Ground-state conditions that use the Hamiltonian: 8 electrons in 6 orbitals of the molecule O=C1CO1 with its O1–C2 bond stretched to 1.70 Å

The molecule C₂H₂O₂ (SMILES O=C1CO1, with its heavy atoms numbered from the left), with its O1–C2 bond stretched from 1.18 to 1.70 Å. Its heavy atoms lie in the xy plane. Bond lengths in Å: C2–O4 1.30. We keep 8 electrons in 6 delocalized RHF/6-31G orbitals, named by their main parts, and freeze the other 22. Filled in the mean field: 1 = σ(O1–C2) + s(O1), 2 = σ(O1–C2) − s(O1), 3 = p(O1), 4 = pz(O1). Empty: 5 = πz*(C2–O4), 6 = σ*(O1–C2).

H = Σ h_pq E_pq + ½ Σ (pq|rs)(E_pq E_rs − δ_qr E_ps), where E_pq = a_p†a_q + b_p†b_q, and a and b annihilate up and down electrons. Our bounds are for this finite model, defined by these rounded integrals, with h_pq = h_qp, (pq|rs) = (qp|rs) = (rs|pq) and all others zero. Repulsion integrals under 3 were replaced by their mean field. All energies are in millihartree.
h11 = −5394, h22 = −3990, h33 = −4723, h44 = −4608, h55 = −2652, h66 = −4335, h12 = 331, h13 = 6, h16 = −462, h23 = 25, h26 = −666, h36 = −7, h45 = 551
(11|11) = 730, (11|22) = 523, (11|33) = 712, (11|44) = 687, (11|55) = 344, (11|66) = 671, (22|22) = 562, (22|33) = 485, (22|44) = 482, (22|55) = 459, (22|66) = 553, (33|33) = 757, (33|44) = 657, (33|55) = 310, (33|66) = 629, (44|44) = 700, (44|55) = 330, (44|66) = 612, (55|55) = 555, (55|66) = 404, (66|66) = 685
(12|12) = 105, (13|13) = 139, (14|14) = 133, (15|15) = 15, (16|16) = 112, (23|23) = 26, (24|24) = 28, (25|25) = 56, (26|26) = 152, (34|34) = 35, (35|35) = 3, (36|36) = 31, (45|45) = 54, (46|46) = 30, (56|56) = 25
(11|12) = −68, (11|13) = −3, (11|16) = 92, (11|23) = −5, (11|26) = 122, (11|45) = −110, (22|12) = 23, (22|26) = −30, (22|45) = −11, (33|12) = −95, (33|16) = 79, (33|23) = −6, (33|26) = 135, (33|36) = 3, (33|45) = −112, (44|12) = −83, (44|16) = 74, (44|23) = −5, (44|26) = 119, (44|45) = −119, (55|12) = 73, (55|16) = −3, (55|23) = 3, (55|26) = −112, (55|36) = −3, (55|45) = 56, (66|12) = −23, (66|16) = 82, (66|26) = 73, (66|45) = −71
(12|16) = 36, (12|23) = 3, (12|26) = −106, (12|45) = 53, (13|23) = −37, (13|36) = 22, (14|15) = −31, (14|24) = −31, (14|25) = 31, (14|46) = 19, (14|56) = −14, (15|24) = 17, (15|25) = 11, (15|46) = −7, (15|56) = −9, (16|26) = 11, (16|45) = −21, (23|26) = −4, (23|36) = 10, (24|25) = 9, (24|46) = 8, (24|56) = −14, (25|46) = −9, (25|56) = −33, (26|45) = −71, (34|35) = −10, (46|56) = −4

We want to raise a lower bound on the energy E of the lowest singlet by using that it is an eigenstate, and not just any state. The variational 2-RDM (two-electron reduced density matrix) lower bound, or bootstrap, is a semidefinite program. Its unknowns are the one- and two-body moments (expectation values), and it minimizes ⟨H⟩ under conditions that the true state meets. The moments that it finds, the minimizer, need not be those of any state. They can be taken real, and averaged over spin rotations and the changes of orbitals' signs that leave H unchanged. They obey the sum rules ⟨N⟩ = 8, ⟨E_pq N⟩ = 8⟨E_pq⟩ and ⟨S²⟩ = 0, with ⟨b_p†a_q S₊⟩ = 0 since S₊ = Σ a_p†b_p annihilates a singlet. The usual conditions are ⟨O†O⟩ ≥ 0 for every O that removes two electrons (the P condition), adds two (Q) or moves one (G), and each splits into a singlet and a triplet block by the spin of O. We first tried the removal, attachment and spin-flip conditions below on top of P, Q and G, with thresholds just under the exact ones, but together they closed under 1% of the gap. So, to give them more to do, we start with P alone. At each step we try further conditions, going on to larger ones, up to a limit, if none gains much. We shortlist them by their results, and from that list keep the cheapest that gains at least two thirds as much as the best.

For orbital 1, say, α1 = a1†a1, β1 = b1†b1, α1′ = 1 − α1, n1 = E11, m1 = 2 − n1, S1 is its spin, and z1 and s1 project on zero and single occupation. A configuration lists the number of electrons in each orbital. The upper bound comes from a trial state, here the lowest singlet eigenvector, at −21502.625. Its main configurations, with their weights rounded down, are 222200 81.2%, 222110 8.1%, 212111 6.3%, 202202 1.1%, 212201 0.91%, 222020 0.84%. Numbers are computed in floating point unless they are called proved. Proved bounds are rounded outwards. Unproved energies and gains can be off by 1 in their last digit, as we round them so that they add up. Working uses the printed numbers, an expectation value given without working uses the unrounded moments, and a 0 may be a small number rounded.

Erdahl's T1 condition is ⟨O†O + OO†⟩ ≥ 0 for any sum O of products of three annihilators. The three-body terms cancel.
If O takes the state into sectors whose energies are all at least E + Δ, then ⟨O†[H, O]⟩ ≥ Δ⟨O†O⟩. With O a combination of single annihilators (removal) or creators (attachment), this is a matrix condition on the two-body moments, as in the extended Koopmans theorem. For spin flips, O is a combination of the a_p†b_q, and we add the same inequality for O†, which cancels the three-body terms.

We need proved thresholds Δ. The trial state proves E ≤ −21502.624, and P, Q, G and all of T1 prove these bounds on the neighbouring sectors, all rounded outwards.
Removing an electron gives a doublet, at least −21094.085. So removal energies are at least −21094.085 − (−21502.624) ≥ 408.
Adding an electron gives a doublet, at least −21398.721. So attachment energies are at least −21398.721 − (−21502.624) ≥ 103.
Flipping a spin gives a triplet, at least −21411.168. So spin-flip energies are at least −21411.168 − (−21502.624) ≥ 91.

Step 1. P alone gives −26063.584, which leaves a gap of 4560.959. We show a few of the moments, rounded, in units of 10⁻³. We mostly pick ones that differ a lot from the trial state's, or that a test below depends on.
moment | meaning | trial state | minimizer
m3 | holes in p(O1) | 2 | 1952
z3 | p(O1) empty | 1 | 1010
m1m2 | holes in orbital 1 times holes in orbital 2 | 1 | 5561
m3m4 | holes in p(O1) times holes in pz(O1) | 0 | 3784
S1·S2 | spin correlation of orbital 1 and orbital 2 | 0 | 3208
E21² | a pair from orbital 1 to orbital 2 | 9 | −7822
E12E62 | electrons from orbital 2 to orbital 1 and from orbital 2 to σ*(O1–C2) | 6 | 2572
Against the trial state, the minimizer changes the terms of H that move no electrons by −1739.62. Among the others, it saves most on moving a pair from orbital 1 to orbital 2 (−822.31), then two electrons from orbital 2 to orbital 1 and σ*(O1–C2) (−544.13), then an electron from orbital 2 to σ*(O1–C2) (−455.35).

The largest Δ at which each condition holds in the trial state is 443 for removal, 116 for attachment and 124 for spin flips, and in the minimizer 1308, −367 and 3. That leaves out the eigenvectors of the right-hand side's matrix with eigenvalues under 0.0001.

At each step we search separately for broken removal, attachment and spin-flip inequalities, and reserve up to two numbered tests for them in this step, and up to one in each later step, even if other kinds of test promise more. To find the other numbered tests, we scan thousands of simple inequalities at the minimizer, and pick a few that it breaks, favouring short ones with a large estimated gain. For contrast, we sometimes add one that it meets.

(1) This tests the energy of adding an electron to p(O1), with O = a3†. We write out the commutator's largest terms, with the moments as plain numbers, and add the others last.
⟨O†[H, O]⟩ = ⟨−319.75 m3m4 − 321.25 m1m3 − 236 m2m3 − 757 z3 − 229 m3 + 306.75 m3n6 + 79 E61m3 + …⟩ = −319.75(3.7837) − 321.25(−3.0001) − 236(−3.8437) − 757(1.0101) − 229(1.952) + 306.75(0.8783) + 79(−2.4183) + 116.3 ≈ −355.92
⟨O†O⟩ = ⟨½ m3⟩ = 0.976
With Δ = 103, ⟨O†[H, O]⟩ − Δ⟨O†O⟩ = −355.92 − 103(0.976) ≈ −456.45, which is impossible. The trial state gives 0.47.

(2) An orbital that is empty or doubly occupied acts as a spin ½ (Anderson's pseudospin), which adding a pair flips. W = ¼[(n1 − 1)(n2 − 1) − (E12² + E21²)] is a product of the pseudospins of orbitals 1 and 2. It is ¼ or −¾ if neither is singly occupied, and otherwise 0. So W ≤ ¼(1 − s2).
⟨¼(1 − s2) − W⟩ = ⟨¼ m1 + ½ z2 − ¼ m1m2 + ½ E21²⟩ = ¼(−1555) + ½(1382) − ¼(5561) + ½(−7822) = −4999, which is impossible. The trial state gives 14.3.

We can ask that a few orbitals have a positive reduced density matrix, with only the electron numbers and spins that the other orbitals can complete. Its higher moments are new unknowns, shared with any other condition on those orbitals.
A condition's cost is its number of Lagrange multipliers: one for an equation or inequality, and r(r + 1)/2 for each spin block with r rows, which makes 2034 for P, Q and G. Its least eigenvalue is that of its matrix at the current minimizer, in the moments' units, with a row for each distinct product of operators. Its gain is the rise in the bound when we add it and solve again. A density matrix has a row for each allowed state. Higher moments are chosen to make the least eigenvalue as large as possible, even where kept conditions share them.
To search for good orbitals for a type of condition, we estimate the gains of many choices, solve with up to three of the most promising, and list the best. Other candidates may just take the orbitals of a numbered test. In all we solve with 13 conditions, and list 11.
condition | cost | least eigenvalue | gain
(1) alone | 1 | – | 164.843
(2) alone | 1 | – | 837.879
attachment energies ≥ 103 | 21 | – | 218.280
removal energies ≥ 408 | 21 | – | 0.000
(2) for every choice of orbitals | 30 | – | 1029.615
density matrix of {1,2,6} | 91 | −869 | 2560.762
triplet Q | 120 | −997 | 2653.212
singlet Q | 231 | −2938 | 3832.113
triplet G | 666 | −5866 | 3739.683
spin-flip energies ≥ 91 | 666 | – | 304.915
singlet G | 666 | −11701 | 4502.286
We keep singlet Q, and the gap falls to 728.846.

Step 2.
moment | meaning | trial state | minimizer
m1m3 | holes in orbital 1 times holes in p(O1) | 0 | 2526
m1n5 | holes in orbital 1 times electrons in πz*(C2–O4) | 5 | 1436
S3·S5 | spin correlation of p(O1) and πz*(C2–O4) | 0 | −655
S4·S5 | spin correlation of pz(O1) and πz*(C2–O4) | −103 | 701
E61 | an electron from orbital 1 to σ*(O1–C2) | 44 | 71

(3) This tests the energy of removing an electron from orbital 2, p(O1) and σ*(O1–C2), with O = −b2 + 5 b3 + 3 b6.
⟨O†[H, O]⟩ = ⟨−8043.75 m1m3 + 12053 − 16917 n6 + 16160.5 m4 − 8355 n5 − 8006.25 m3m4 − 5963.5 m2m3 + …⟩ = −8043.75(2.5256) + 12053 − 16917(0.671) + 16160.5(0.6255) − 8355(0.9573) − 8006.25(−0.9649) − 5963.5(−1.2635) + 9490.73 ≈ 7247.39
⟨O†O⟩ = ⟨26 − ½ m2 − (25/2) m3 + (9/2) n6 − 5 E32 − 3 E62 + 15 E63⟩ = 20.2839
With Δ = 408, ⟨O†[H, O]⟩ − Δ⟨O†O⟩ = 7247.39 − 408(20.2839) ≈ −1028.44, which is impossible. The trial state gives 3148.91. Mixing in 1028.44/4177.35 ≈ 25% of the trial state would repair it, so alone it can close at most that much of the gap.

(4) X = α5 − α1′ − β1′ takes integer values, so X(X − 1) ≥ 0.
⟨½X(X − 1)⟩ = ⟨α1′ + β1′ + α1′β1′ − α1′α5 − β1′α5⟩ = 5 + 5 + 1 − 478 − 240 = −707, which is impossible. The trial state gives 7.3.

The stability condition is ⟨[O†, [H, O]]⟩ ≥ 0 for every combination O of the E_pq, which keeps N and S and so can't lower the energy.
We solve with 13 conditions, and list 11.
condition | cost | least eigenvalue | gain
(3) alone | 1 | – | 0.463
(4) alone | 1 | – | 65.628
density matrix of {1,5} | 15 | −175 | 65.888
attachment energies ≥ 103 | 21 | – | 78.244
removal energies ≥ 408 | 21 | – | 0.503
(4) for every choice of orbitals | 30 | – | 87.205
triplet Q | 120 | −687 | 408.942
singlet G | 666 | −2356 | 716.910
stability condition | 666 | – | 0.000
triplet G | 666 | −789 | 351.898
spin-flip energies ≥ 91 | 666 | – | 229.472
We keep singlet G, and the gap falls to 11.936.

Step 3. The unit is now 10⁻⁴.
moment | meaning | trial state | minimizer
m3 | holes in p(O1) | 22 | 159
z2 | orbital 2 empty | 156 | 253
S3·S4 | spin correlation of p(O1) and pz(O1) | 0 | −41
S3·S5 | spin correlation of p(O1) and πz*(C2–O4) | 0 | −63
E62² | a pair from orbital 2 to σ*(O1–C2) | −2137 | −2666
With K = n5 + n6 electrons excited, ⟨K(K − 1)⟩/⟨K⟩ would be 1 for double excitations alone. It is 0.73 in the trial state and 1.00 in the minimizer, whose excitations come in larger bunches.

(5) This tests the energy of flipping a spin in p(O1), with O = a3†b3.
⟨[O†, [H, O]]⟩ = ⟨(280/3) S3·S4 + (296/3) E23E31 + (80/3) E53E34 + (208/3) S2·S3 + (1112/3) S1·S3 + (248/3) S3·S6 − (148/3) E21m3 + …⟩ = (280/3)(−0.0041) + (296/3)(−0.0033) + (80/3)(0.0102) + (208/3)(0.0027) + (1112/3)(0.0005) + (248/3)(0.002) − (148/3)(−0.0033) + 0.01 ≈ 0.27
⟨O†O + OO†⟩ = ⟨m3 − 2 z3⟩ = 0.0069
With Δ = 91, ⟨[O†, [H, O]]⟩ − Δ⟨O†O + OO†⟩ = 0.27 − 91(0.0069) ≈ −0.36, which is impossible. The trial state gives 0.02.

(6) W = 3 S2·S6 − 5 S2·S5 vanishes unless orbital 2 has an unpaired electron. If only orbital 6 has one too, W ≥ −9/4, and if only 5 has, W ≥ −5/4. If both have, W is −½ in the quartet and −3 or 4 in the doublets. So W ≥ −3 s2.
⟨3 s2 + 3 S2·S6 − 5 S2·S5⟩ = 3(668) + 3(−468) − 5(230) = −550, which is impossible. The trial state gives 98.

We solve with 10 conditions, and list 8.
condition | cost | least eigenvalue | gain
(5) alone | 1 | – | 0.043
density matrix of {2,5} | 15 | −31 | 0.508
attachment energies ≥ 103 | 21 | – | 0.000
removal energies ≥ 408 | 21 | – | 0.000
density matrix of {2,5,6} | 91 | −17 | 4.228
triplet Q | 120 | −57 | 2.816
triplet G | 666 | −157 | 3.729
spin-flip energies ≥ 91 | 666 | – | 0.094
The last addition has cut the gain of attachment energies ≥ 103 from 78.244 to 0.000. We keep the density matrix of {2,5,6}, and the gap falls to 7.708.

Step 4.
moment | meaning | trial state | minimizer
n6 | electrons in σ*(O1–C2) | 1130 | 1261
m1n6 | holes in orbital 1 times electrons in σ*(O1–C2) | 116 | 223
S1·S5 | spin correlation of orbital 1 and πz*(C2–O4) | 9 | 22
S4·S5 | spin correlation of pz(O1) and πz*(C2–O4) | −1032 | −1120
E62E54 | electrons from orbital 2 to σ*(O1–C2) and from pz(O1) to πz*(C2–O4) | 4127 | 4537
Against the trial state, the minimizer changes the terms of H that move no electrons by +13.24. Among the others, it saves most on moving two electrons from orbital 2 and pz(O1) to πz*(C2–O4) and σ*(O1–C2) (−5.56), then an electron from orbital 2 to σ*(O1–C2) (−4.88), then a pair from orbital 1 to σ*(O1–C2) (−4.24).
⟨K(K − 1)⟩/⟨K⟩ is 0.86, against 0.73 in the trial state.

(7) This tests the spins and occupations of orbital 1 and σ*(O1–C2) with the Q operators u = a1†b6† and v = b1†a6†.
⟨u†u⟩ = ⟨α1′β6′⟩ = ⟨α1′ − α1′β6⟩ = 52 − 46 = 6
⟨v†v⟩ = ⟨β1′α6′⟩ = ⟨β1′ − β1′α6⟩ = 52 − 46 = 6
⟨u†v⟩ = ⟨−a1†b6†b1a6⟩ = −18
For O = u + v, ⟨O†O⟩ = 6 + 6 + 2(−18) = −24, which is impossible. The trial state gives 7.8.

(8) The spin of πz*(C2–O4) can couple to orbital 1 only while that holds one electron, and S1·S5 is −¾ in a singlet and ¼ in a triplet. So S1·S5 ≤ ¼ s1.
⟨¼ s1 − S1·S5⟩ = ¼(32) − 22 = −14, which is impossible. The trial state gives 3.6.

T2 is like T1, but for products of a creator followed by two annihilators. T2′ extends T2 by letting each of its two squares add its own single annihilators, on any of the same orbitals, to O. Three sets in braces give the orbitals for each of O's three factors.
We solve with 22 conditions, and list 12. From a long list like this one we also drop some at random, but never the best of all.
condition | cost | least eigenvalue | gain
(7) for every choice of orbitals | 15 | – | 0.452
density matrix of {1,6} | 15 | −3.2 | 0.418
attachment energies ≥ 103 | 21 | – | 0.000
removal energies ≥ 408 | 21 | – | 0.000
(8) for every choice of orbitals | 30 | – | 0.345
triplet Q | 120 | −34 | 1.623
density matrices of {1,2,6} and {4,5,6} | 182 | −13 | 1.979
T2′ on {4,5}†{5}{1,2,6} | 274 | −57 | 0.635
T2 on {1,2,6}†{2,6}{4,5} | 378 | −105 | 1.667
density matrix of {2,4,5,6} | 507 | −8.4 | 3.309
triplet G | 666 | −51 | 1.401
spin-flip energies ≥ 91 | 666 | – | 0.099
We keep the density matrix of {2,4,5,6}, and the gap falls to 4.399.

Step 5.
moment | meaning | trial state | minimizer
m3 | holes in p(O1) | 22 | 87
m3m4 | holes in p(O1) times holes in pz(O1) | 1 | −51
S3·S4 | spin correlation of p(O1) and pz(O1) | 0 | −13
S3·S5 | spin correlation of p(O1) and πz*(C2–O4) | 0 | −27
E61² | a pair from orbital 1 to σ*(O1–C2) | −741 | −1109

(9) This tests the spins and occupations of p(O1) and pz(O1) with the Q operators u = a3†b4† and v = b3†a4†.
⟨u†u⟩ = ⟨α3′β4′⟩ = −9, which is already impossible
⟨v†v⟩ = ⟨β3′α4′⟩ = −9, which is already impossible
⟨u†v⟩ = ⟨−a3†b4†b3a4⟩ = −9
For O = u + v, ⟨O†O⟩ = −9 + (−9) + 2(−9) = −36, which is impossible. The trial state gives 0.3.

(10) Let F be the part of H on p(O1) and πz*(C2–O4), with the mean field of electrons outside (2 in orbital 1, 2 in orbital 2, 2 in orbital 4), which makes h33 = −1215, h55 = −511 and h35 = 0.
Diagonalizing it for each number of electrons and spin that can occur there, and rounding down to eighths, shows that F is at least: (0, 0) 0, (1, ½) −1215, (2, 0) −1673.125, (2, 1) −1419, (3, ½) −1567, (4, 0) −906.
With X = n3 + n5 − 2 and T = S3 + S5, it follows that F ≥ L = −1674 − 176 X + 280 X² + 3 T². This is a subsystem constraint.
As plain numbers, the minimizer has ⟨F⟩ = −1639.98, ⟨X⟩ = 0.1696, ⟨X²⟩ = 0.2245 and ⟨T²⟩ = 0.1101, so ⟨F − L⟩ = −1639.98 + 1674 + 176(0.1696) − 280(0.2245) − 3(0.1101) ≈ 0.68, so it holds. The trial state gives 1.18.

We solve with 11 conditions, and list 10.
condition | cost | least eigenvalue | gain
(9) alone | 1 | – | 0.293
density matrix of {3,4} | 15 | −4.3 | 0.293
removal energies ≥ 408 | 21 | – | 0.000
attachment energies ≥ 103 | 21 | – | 0.000
triplet Q | 120 | −46 | 1.628
density matrices of {1,2,6} and {4,5,6} | 182 | −3.0 | 0.940
density matrices of {1,2,6}, {1,3,5} and {1,5,6} | 273 | −3.7 | 1.669
density matrix of {1,2,5,6} | 507 | −4.0 | 2.847
spin-flip energies ≥ 91 | 666 | – | 0.344
triplet G | 666 | −46 | 0.962
The last addition has raised the gain of spin-flip energies ≥ 91 from 0.099 to 0.344. We keep the density matrix of {1,2,5,6}, and the gap falls to 1.552.

How much does the threshold matter? The least spin-flip energy, from the sectors' lowest eigenvalues, is 120.4. We impose the spin-flip condition with several thresholds, valid or not.
Δ | bound at the start | with our other additions
−9 | −26063.584 | −21504.177
91 | −25758.669 | −21504.150
128 | −25620.328 | −21503.991
153 | −25544.201 | −21500.793
223 | −25392.657 | over 100 above the trial state
From Δ = 153 on, a result lies above the trial state's −21502.625. So a threshold that is only guessed can give a false bound.

Our five additions cost 2002. Leaving out each addition in turn would lose 15.608, 179.483, 0.000, 3.663 and 2.847. So the density matrix of {2,5,6} could now be dropped. For comparison, P, Q and G leave 7.013 alone, or 0.726 with all of T2′.

For the conditions that we kept, the Lagrange multipliers write H as a constant plus terms with nonnegative expectation values (a sum-of-squares certificate, too long to print). Rounding them and the trial state, checking in exact arithmetic and rounding the result outwards proves −21504.177 ≤ E ≤ −21502.624.
Evaluating the certificate in the trial state shows where the remaining gap is, rounded so as to add up: 0.027 in P, 0.235 in singlet Q, 1.043 in singlet G, 0.004 in the density matrix of {2,5,6}, 0.174 in the density matrix of {2,4,5,6} and 0.069 in the density matrix of {1,2,5,6}.